Moment hierarchy for the mixed-field Ising antiferromagnet on the simple cubic lattice, g = 3, h = 2

Spins 1/2 with Pauli matrices X, Y, Z sit on the infinite simple cubic lattice. Its 3D cell has one site (A), and A(1,0,0) is A shifted by (1,0,0) cells. Each cell's three bonds are equivalent, with J = 1: A–A(1,0,0), A–A(0,1,0), A–A(0,0,1).
H = Σ J ZᵢZⱼ − h Σ Xᵢ − g Σ Zᵢ counts each bond once, with g = 3 and h = 2. Bound the ground-state energy per site, e.

Bounds and proved ranges are rounded outwards (lower ends down, upper ends up). Gaps and percentages come from the printed numbers.

Let z be the mean of ⟨ZZ⟩ over the bonds, x that of ⟨X⟩ over the sites and m that of ⟨Z⟩ over the sites. Then e = 3z − 2x − 3m. Squares give a first bound. Products are symmetrized, so that anticommuting strings cancel, and a string outside H is bounded by ±1.
Call A site 0 and A(1,0,0), A(−1,0,0), A(0,1,0), A(0,−1,0), A(0,0,1), A(0,0,−1) sites 1 to 6, with T₁ = Z₀Z₁+Z₀Z₂+Z₀Z₃+Z₀Z₄+Z₀Z₅+Z₀Z₆, T₂ = X₀ and T₃ = Z₀. For V = −1.82 − 0.25 T₁ + T₂ + 0.82 T₃,
  0 ≤ V² = 3.3124 + 0.91 T₁ − 3.64 T₂ − 2.9848 T₃ + 0.0625 T₁² − 0.5 T₁T₂ − 0.41 T₁T₃ + T₂² + 1.64 T₂T₃ + 0.6724 T₃².
On average T₁ = 6z, T₂ = x, T₃ = m, T₁² ≤ 36, T₁T₂ = 0, T₁T₃ = 6m, T₂² = 1, T₂T₃ = 0 and T₃² = 1, so 5.46 z − 3.64 x − 5.4448 m ≥ −7.2348.
Multiplying by 50/91 gives e ≥ −3.97517 + R, with the remainder R = −0.00836 m (rounded away from zero). Since m ≤ 1, R ≥ −0.00836. So e ≥ −3.9836.

Any state bounds e from above. These repeat a unit along the given cell vectors, perhaps with commuting or disjoint gates on top, so that interval arithmetic can evaluate them on the infinite lattice.
optimized unit | repeated by | e ≤
two unentangled spins | (1,1,0) (1,0,1) (0,1,1) | −3.4267
two spins with 6 commuting gates exp(−iθSᶻSᶻ), one a bond, in local axes | (1,1,0) (1,0,1) (0,1,1) | −3.4298
one 16-site cluster | (2,−2,0) (1,1,2) (1,1,−2) | −3.4285
one 16-site cluster joined by four 4-site gates | (2,−2,0) (1,1,2) (1,1,−2) | −3.4294

The matrix ⟨P†Q⟩ over any list of operators is positive semidefinite in every state. A ground state averaged over symmetries keeps its energy, so entries can be equated under translations and 48 point operations, and many vanish or coincide by spin symmetries and time reversal. Optimizing over the remaining entries, or moments, is a semidefinite program, whose dual certificate is verified in interval arithmetic. The list is centred on A, with 1 included, and reach is the sum of an operator's sites' distances from the centre, in bonds. For example, with A, A(1,0,0), A(−1,0,0), A(0,1,0) as sites 0 to 3, the matrix's real part includes
P \ Q | Z₀ | Z₁ | Z₂ | Z₃ | iY₀
Z₀ | 1 | z | z | z | x
Z₁ | z | 1 | ⟨Z₁Z₂⟩ | ⟨Z₁Z₃⟩ | 0
Z₂ | z | ⟨Z₁Z₂⟩ | 1 | ⟨Z₁Z₃⟩ | 0
Z₃ | z | ⟨Z₁Z₃⟩ | ⟨Z₁Z₃⟩ | 1 | 0
iY₀ | x | 0 | 0 | 0 | 1

rung | operators added (how many) | moments | e ≥ | relative gap to −3.4298 | uncertified z, x, m | seconds
1 | X, Y, Z to reach 1 (21); H's own bond strings to reach 1 (6) | 18 | −3.5076 | 2.3% | −0.75, 0.48, 0.10 | <0.1
2 | X, Y, Z to reach 3 (189); H's own bond strings to reach 3 (36) | 147 | −3.4672 | 1.1% | −0.77, 0.44, 0.09 | 0.5
3 | other Pauli strings on bonds to reach 1 (48) | 306 | −3.4359 | 0.18% | −0.78, 0.43, 0.08 | 1
4 | H's own bond strings to reach 7 (264) | 576 | −3.4356 | 0.17% | −0.78, 0.43, 0.08 | 6

Starting from rung 3's −3.4359, each group of operators is either dropped or extended by one shell:
operators | e ≥ if dropped | next reach (how many) | moments | e ≥ if extended
X, Y, Z | −3.4607 | not run | – | –
H's own bond strings | −3.4366 | 5 (114) | 411 | −3.4358
other Pauli strings on bonds | −3.4672 | not run | – | –
Dropping other Pauli strings on bonds costs most, 0.0313 or 513% of that rung's gap.

Rung 4 raises the −3.9836 worked out above to −3.4356, with a separate certificate that isn't printed. So −3.4356 ≤ e ≤ −3.4298, which is 0.0031 to 0.0089 below the unentangled state's −3.4267. Diagonalizing 16 sites with periods (2,2,0) (2,−1,1) (1,−1,−2) gives an uncertified −3.4301. Minimizing and maximizing a mean under rung 3 and e ≤ −3.4298 bounds it too.
symmetry-averaged mean | rung 4, uncertified | best trial state | proved range
z | −0.781 | −0.786 | −0.830 to −0.724
x | 0.426 | 0.419 | 0.377 to 0.476
m | 0.080 | 0.078 | 0.056 to 0.108
ZZ on A–A(1,1,0) (2 steps) | 0.791 | not run | 0.740 to 0.836
ZZ on A–A(2,0,0) (2 steps) | 0.789 | not run | 0.735 to 0.836
ZZ on A–A(1,1,1) (3 steps) | −0.776 | not run | −0.828 to −0.713
ZZ on A–A(2,1,0) (3 steps) | −0.775 | not run | not run
ZZ on A–A(2,1,1) (4 steps) | 0.790 | not run | not run

At other values of g, rung 3 and a state with commuting gates, its repeating unit and angles chosen afresh for each row, give these bounds, beside the rung's uncertified means:
g | e ≥ | e ≤ | relative gap | z | x | m | ZZ on A–A(1,1,0)
0 | −3.3387 | −3.3351 | 0.11% | −0.88 | 0.34 | 0.00 | 0.88
1 | −3.3476 | −3.3438 | 0.11% | −0.88 | 0.35 | 0.02 | 0.88
2 | −3.3767 | −3.3722 | 0.13% | −0.85 | 0.38 | 0.04 | 0.85
4 | −3.5502 | −3.5404 | 0.28% | −0.63 | 0.51 | 0.16 | 0.68
5 | −3.7809 | −3.7619 | 0.51% | −0.29 | 0.64 | 0.33 | 0.49
7 | −4.9277 | −4.9229 | 0.098% | 0.51 | 0.66 | 0.74 | 0.55